Bounds on the strength of the ¹Ag → ¹Bu line of diketopyrrolopyrrole

Diketopyrrolopyrrole, C₆H₄N₂O₂, has the SMILES O=C1NC=C2C(=O)NC=C12, whose order numbers its heavy atoms. It is held planar, with these (y, z) in Å and their images under (y, z) → (−y, −z): O1 (0.76, 2.88), C2 (0.17, 1.82), N3 (−1.26, 1.70), C4 (−1.69, 0.39), C5 (−0.59, −0.42). Hydrogens lie on the outer bisectors, with N–H = 1.01 Å and C–H = 1.09 Å. Ĥ is the Coulomb Hamiltonian of 8 of its 12 valence π electrons (62 electrons in all are frozen) in 8 orbitals: π₃² π₄² π₅² π₆² of Hartree–Fock (RHF) in 6-31G, and the 4 virtual π combinations closest to the STO-3G space. Its rounded integrals define a finite-basis problem, not the continuum one. Energies are in mEh, with totals counted from E(RHF) = −487.926 Eh. The Fock levels are π₃ −499, π₄ −488 (28% each on O1 and O7), π₅ −396 (25% each on C10 and C5), π₆ −301 (17% each on C10 and C5), π₇ 98 (25% each on C4 and C9), π₈ 215 (17% each on C2 and C6), π₉ 333 (20% each on C2 and C6) and π₁₀ 386 (26% each on C10 and C5). Percentages are uncertified weights of orbitals on atoms and, below, of vectors in excitations i → a of the RHF determinant (only the largest are listed). The active orbitals are then relaxed to minimize the mean energy of the two states below (CASSCF), and keep their names.

ψ₀ is the lowest of 900 ¹Ag states and ψ₁ the lowest of 864 ¹Bu states (in C₂h), ω above it. Bound T = |⟨ψ₁|Σy|ψ₀⟩|, with the sum over electrons, in bohr, and this component's oscillator strength f = ⅔ωT² (ω in Eh), given sharp floors under the next level of each symmetry. The trial pairs φ₀, φ₁ start from the determinant with RHF's occupations and its best combination of single excitations (rank 0/1), and are improved by the Ritz method in their Krylov spaces. Bounds are rounded outwards. Widths are taken from the printed bounds; other table entries, intermediate steps and diagnostics use unrounded values.

As an exception, the bounds on f come from the printed ones on T and ω. The sines s₀ and s₁ and the margin e are rounded up, and the percentage after “at least” down.

ψ₁ is 78% π₆ → π₇. The second levels, rounded down and proved by untimed Cholesky factorizations, are β = 118 for ¹Ag (76% π₅ → π₇) and 205 for ¹Bu (33% π₃ → π₇). Filling the highest eigenvalues of y in these orbitals, 3.13, 1.49, 1 and 0.64, with 8 electrons gives ‖Σy‖ ≤ 12.6.

A trial state with mean energy E and spread σ is within an angle tan θ ≤ σ/(β − E) of its target; call the resulting sines s₀ and s₁. Let t = |⟨φ₁|Σy|φ₀⟩|, and let Δ_j = √(‖Σy φ_j‖² − t²) be the size of whatever else the operator makes of φ_j. Splitting each ψ along and across its φ, Cauchy–Schwarz puts T within e = s₁Δ₀ + s₀Δ₁ + s₀s₁‖Σy‖ of t cos θ₀ cos θ₁.

At Krylov 12, tan θ₀ ≤ 0.5229/(118 + 72.277) and tan θ₁ ≤ 5.134/(205 − 117.487), so s₀ = 0.00275 and s₁ = 0.0586. There t = 0.7183, Δ₀ = 2.41 (37% π₃ → π₇ and 23% π₆ → π₉) and Δ₁ = 3.07 (21% π₅ → π₇ and 20% π₆ → π₈). So e = 0.0586×2.41 + 0.00275×3.07 + 0.00275×0.0586×12.6 ≈ 0.152, and T lies between 0.9983×0.7183 − e and 0.7183 + e, in [0.56, 0.87]. Temple's corrections σ²/(β − E) are 0.00144 and 0.301, which put ω in [189.46, 189.77] about E₁ − E₀ = 189.763.
trial pair | dimensions | ms | t | Δ₀ | Δ₁ | s₀ | s₁ | T | ω | f
rank 0/1 | 1/8 | 0.2 | 1.149 | 2.73 | 3.75 | 0.893 | 1.00 | [0, 19] | [−11249, 657] | ≤ 160
Krylov 2 | 2/2 | 2 | 1.024 | 2.42 | 3.32 | 0.496 | 0.845 | [0, 10.0] | [22, 253] | [0, 17]
Krylov 4 | 4/4 | 3 | 0.8826 | 2.36 | 3.10 | 0.203 | 0.437 | [0, 3.7] | [172, 201] | [0, 1.9]
Krylov 6 | 6/6 | 4 | 0.7914 | 2.38 | 3.07 | 0.0842 | 0.316 | [0, 2.2] | [181, 193] | [0, 0.63]
Krylov 8 | 8/8 | 6 | 0.7470 | 2.40 | 3.07 | 0.0326 | 0.194 | [0, 1.4] | [186.9, 190.5] | [0, 0.25]
Krylov 12 | 12/12 | 8 | 0.7183 | 2.41 | 3.07 | 0.00275 | 0.0586 | [0.56, 0.87] | [189.46, 189.77] | [0.039, 0.096]
Krylov 16 | 16/16 | 10 | 0.7128 | 2.41 | 3.06 | 0.000395 | 0.0137 | [0.678, 0.747] | [189.702, 189.719] | [0.058, 0.071]
Krylov 24 | 24/24 | 15 | 0.7116 | 2.41 | 3.06 | 7.77×10⁻⁶ | 0.000346 | [0.7107, 0.7125] | [189.717, 189.718] | [0.06388, 0.06421]

At Krylov 24, 97% of e comes from the upper state's angle alone; the upper state is 88 below its β, and the lower one 190. T's interval, of first order in the errors, is 0.25% of its middle wide, while ω's, of second order, is 0.00053%. This space has no diffuse or outer correlating orbitals, so the real line can lie far from the model's. The starting pair gives f = 0.175, at least 172% too high.